Anticommuting sets for the XXZ model on a graph of five sites and five bonds

Each site has a spin ½ with Pauli matrices X, Y, Z, and a string is a product of these. Enclose the lowest eigenvalue E₀ of
  (a) H = −X₁X₂ − Y₁Y₂ − 3X₂X₃ − 3Y₂Y₃ − 3X₂X₄ − 3Y₂Y₄ − 3X₃X₄ − 3Y₃Y₄ − X₄X₅ − Y₄Y₅ + Z₁Z₂ + 2Z₂Z₃ + 2Z₂Z₄ + 2Z₃Z₄ + Z₄Z₅
  (b) H = −3X₁X₂ − 3Y₁Y₂ − 3X₂X₃ − 3Y₂Y₃ − 2X₂X₄ − 2Y₂Y₄ − 3X₃X₄ − 3Y₃Y₄ − 3X₄X₅ − 3Y₄Y₅ − Z₁Z₂ + Z₂Z₃ + Z₂Z₄ + Z₃Z₄ − Z₄Z₅

Bounds are rounded outwards (lower ones down, upper ones up). Percentages come from the rounded numbers as printed.

(a) Giving each term its own lowest eigenvalue, E₀ ≥ −30. These terms anticommute:
  X₁X₂ with Y₂Y₃, Y₂Y₄, Z₂Z₃, Z₂Z₄
  Y₁Y₂ with X₂X₃, X₂X₄, Z₂Z₃, Z₂Z₄
  X₂X₃ with Y₂Y₄, Y₃Y₄, Z₁Z₂, Z₂Z₄, Z₃Z₄
  Y₂Y₃ with X₂X₄, X₃X₄, Z₁Z₂, Z₂Z₄, Z₃Z₄
  X₂X₄ with Y₃Y₄, Y₄Y₅, Z₁Z₂, Z₂Z₃, Z₃Z₄, Z₄Z₅
  Y₂Y₄ with X₃X₄, X₄X₅, Z₁Z₂, Z₂Z₃, Z₃Z₄, Z₄Z₅
  X₃X₄ with Y₄Y₅, Z₂Z₃, Z₂Z₄, Z₄Z₅
  Y₃Y₄ with X₄X₅, Z₂Z₃, Z₂Z₄, Z₄Z₅
  X₄X₅ with Z₂Z₄, Z₃Z₄
  Y₄Y₅ with Z₂Z₄, Z₃Z₄
A sum Σ aP of mutually anticommuting strings squares to Σ a², so it is at least −√(Σ a²). Splitting the terms into such groups,
  −Y₁Y₂ + 2Z₂Z₃ ≥ −√(1 + 4) = −√5
  −3X₂X₃ + 2Z₃Z₄ − 3Y₂Y₄ ≥ −√(9 + 4 + 9) = −√22
  −3Y₂Y₃ − 3X₃X₄ + 2Z₂Z₄ ≥ −√(9 + 9 + 4) = −√22
  −3X₂X₄ − 3Y₃Y₄ + Z₄Z₅ ≥ −√(9 + 9 + 1) = −√19
  −X₁X₂ + Z₁Z₂ − X₄X₅ − Y₄Y₅ ≥ −4 (term by term)
and E₀ ≥ −4 − √5 − √19 − 2√22 ≥ −19.9758.

Putting a = ⟨P⟩ gives Σ⟨P⟩² ≤ 1 on any such set. These inequalities can be added with weights, even where the sets overlap. The weighted sets
  3 × {Y₁Y₂, X₂X₄, Z₂Z₃}
  4 × {Y₂Y₃, X₂X₄, Z₁Z₂}
  5 × {Y₂Y₃, X₃X₄, Z₂Z₄}
  3 × {X₁X₂, Y₂Y₄, Z₂Z₃}
  7 × {X₂X₃, Y₂Y₄, Z₃Z₄}
  2 × {Y₂Y₄, X₃X₄, Z₂Z₃}
  2 × {X₂X₃, Y₃Y₄, Z₂Z₄}
  3 × {Y₃Y₄, X₄X₅, Z₂Z₄}
  4 × {X₂X₄, Y₃Y₄, Z₄Z₅}
  1 × {X₂X₄, Y₄Y₅, Z₃Z₄}
  2 × {X₃X₄, Y₄Y₅, Z₂Z₄}
add up to 3⟨X₁X₂⟩² + 3⟨Y₁Y₂⟩² + 9⟨X₂X₃⟩² + 9⟨Y₂Y₃⟩² + 12⟨X₂X₄⟩² + 12⟨Y₂Y₄⟩² + 9⟨X₃X₄⟩² + 9⟨Y₃Y₄⟩² + 3⟨X₄X₅⟩² + 3⟨Y₄Y₅⟩² + 4⟨Z₁Z₂⟩² + 8⟨Z₂Z₃⟩² + 12⟨Z₂Z₄⟩² + 8⟨Z₃Z₄⟩² + 4⟨Z₄Z₅⟩² ≤ 36. By Cauchy–Schwarz, with each squared coupling divided by its coefficient in that sum,
  ⟨H⟩² ≤ 36·(1/3 + 1/3 + 9/9 + 9/9 + 9/12 + 9/12 + 9/9 + 9/9 + 1/3 + 1/3 + 1/4 + 4/8 + 4/12 + 4/8 + 1/4) = 312,
so E₀ ≥ −2√78 ≥ −17.6636.

For an upper bound, start from the uniform mixture with X₂X₃ = Y₂Y₃ = Y₄Y₅ = 1, Z₄Z₅ = −1. With c = cos θ and s = sin θ, U = exp(iθG/2) has U†PU = cP + i·sPG if P anticommutes with G. Apply U in turn for
  G = X₂Z₄Y₅, c₁ = 4/5, s₁ = 3/5
  G = X₂Z₃Y₄, c₂ = 4/5, s₂ = −3/5
Only products of the fixed strings have nonzero means in the starting state, so ⟨X₁X₂⟩ = ⟨Y₁Y₂⟩ = ⟨Z₁Z₂⟩ = ⟨Z₂Z₄⟩ = 0, ⟨X₂X₃⟩ = ⟨X₄X₅⟩ = c₂ = 4/5, ⟨Y₂Y₃⟩ = ⟨Y₄Y₅⟩ = c₁ = 4/5, ⟨X₂X₄⟩ = s₁c₂ = 12/25, ⟨Y₂Y₄⟩ = −c₁s₂ = 12/25, ⟨X₃X₄⟩ = s₁ = 3/5, ⟨Y₃Y₄⟩ = −s₂ = 3/5, ⟨Z₂Z₃⟩ = ⟨Z₄Z₅⟩ = −c₁c₂ = −16/25, ⟨Z₃Z₄⟩ = s₁s₂ = −9/25. This gives ⟨H⟩ = −3·(4/5) − 3·(4/5) − 3·(12/25) − 3·(12/25) − 3·(3/5) − 3·(3/5) − 4/5 − 4/5 + 2·(−16/25) + 2·(−9/25) − 16/25 = −15.52.

Hence −17.6636 ≤ E₀ ≤ −15.52, a gap of 14% of the trial energy's depth below the spectrum's mean (at 0). Numerically (uncertified) E₀ ≈ −16.6002, so the upper bound has 50% of the slack.

(b) Term by term, E₀ ≥ −33. Grouping the terms,
  −3X₁X₂ + Z₂Z₃ − 2Y₂Y₄ ≥ −√(9 + 1 + 4) = −√14
  −3Y₁Y₂ − 3X₂X₃ ≥ −√(9 + 9) = −3√2
  −3Y₂Y₃ − 3X₃X₄ ≥ −√(9 + 9) = −3√2
  −2X₂X₄ + Z₃Z₄ − 3Y₄Y₅ ≥ −√(4 + 1 + 9) = −√14
  Z₂Z₄ − 3Y₃Y₄ − 3X₄X₅ ≥ −√(1 + 9 + 9) = −√19
  −Z₁Z₂ − Z₄Z₅ ≥ −2 (term by term)
and E₀ ≥ −2 − 6√2 − 2√14 − √19 ≥ −22.3275.

The weighted sets
  1 × {Y₁Y₂, X₂X₄, Z₂Z₃}
  2 × {X₁X₂, Y₂Y₃, Z₂Z₄}
  1 × {Y₁Y₂, X₂X₃, Z₂Z₄}
  1 × {X₂X₃, Y₂Y₄, Z₁Z₂}
  1 × {Y₂Y₄, X₄X₅, Z₃Z₄}
  1 × {Y₃Y₄, X₄X₅, Z₂Z₄}
  1 × {X₂X₄, Y₃Y₄, Z₄Z₅}
  2 × {X₃X₄, Y₄Y₅, Z₂Z₄}
add up to 2⟨X₁X₂⟩² + 2⟨Y₁Y₂⟩² + 2⟨X₂X₃⟩² + 2⟨Y₂Y₃⟩² + 2⟨X₂X₄⟩² + 2⟨Y₂Y₄⟩² + 2⟨X₃X₄⟩² + 2⟨Y₃Y₄⟩² + 2⟨X₄X₅⟩² + 2⟨Y₄Y₅⟩² + ⟨Z₁Z₂⟩² + ⟨Z₂Z₃⟩² + 6⟨Z₂Z₄⟩² + ⟨Z₃Z₄⟩² + ⟨Z₄Z₅⟩² ≤ 10. By Cauchy–Schwarz,
  ⟨H⟩² ≤ 10·(9/2 + 9/2 + 9/2 + 9/2 + 4/2 + 4/2 + 9/2 + 9/2 + 9/2 + 9/2 + 1 + 1 + 1/6 + 1 + 1) = 1325/3,
so E₀ ≥ −21.0159.

For an upper bound, start from the uniform mixture with X₁X₂ = Y₁Y₂ = X₃X₄ = X₄X₅ = 1. Apply U in turn for
  G = Y₁Z₂X₄, c₁ = 3/5, s₁ = 4/5
  G = Z₃Y₄X₅, c₂ = 15/17, s₂ = −8/17
  G = X₁Z₂Y₃, c₃ = 4/5, s₃ = −3/5
  G = X₃Z₄Y₅, c₄ = 24/25, s₄ = −7/25
Then ⟨X₁X₂⟩ = c₃ = 4/5, ⟨Y₁Y₂⟩ = c₁ = 3/5, ⟨X₂X₃⟩ = s₁c₂ = 12/17, ⟨Y₂Y₃⟩ = −s₃c₄ = 72/125, ⟨X₂X₄⟩ = s₁c₂c₃c₄ = 1152/2125, ⟨Y₂Y₄⟩ = s₂s₃c₄ = 576/2125, ⟨X₃X₄⟩ = c₃c₄ = 96/125, ⟨Y₃Y₄⟩ = −s₂ = 8/17, ⟨X₄X₅⟩ = c₂ = 15/17, ⟨Y₄Y₅⟩ = −c₃s₄ = 28/125, ⟨Z₁Z₂⟩ = −c₁c₃ = −12/25, ⟨Z₂Z₃⟩ = s₁c₂s₃c₄ = −864/2125, ⟨Z₂Z₄⟩ = 0, ⟨Z₃Z₄⟩ = s₂c₃c₄ = −768/2125, ⟨Z₄Z₅⟩ = c₂c₃s₄ = −84/425. This gives ⟨H⟩ = −3·(4/5) − 3·(3/5) − 3·(12/17) − 3·(72/125) − 2·(1152/2125) − 2·(576/2125) − 3·(96/125) − 3·(8/17) − 3·(15/17) − 3·(28/125) + 12/25 − 864/2125 − 768/2125 + 84/425 ≤ −16.7971.

Hence −21.0159 ≤ E₀ ≤ −16.7971, a gap of 25% of the trial energy's depth below the spectrum's mean (at 0). Numerically E₀ ≈ −18.0064, so the lower bound has 71% of the slack.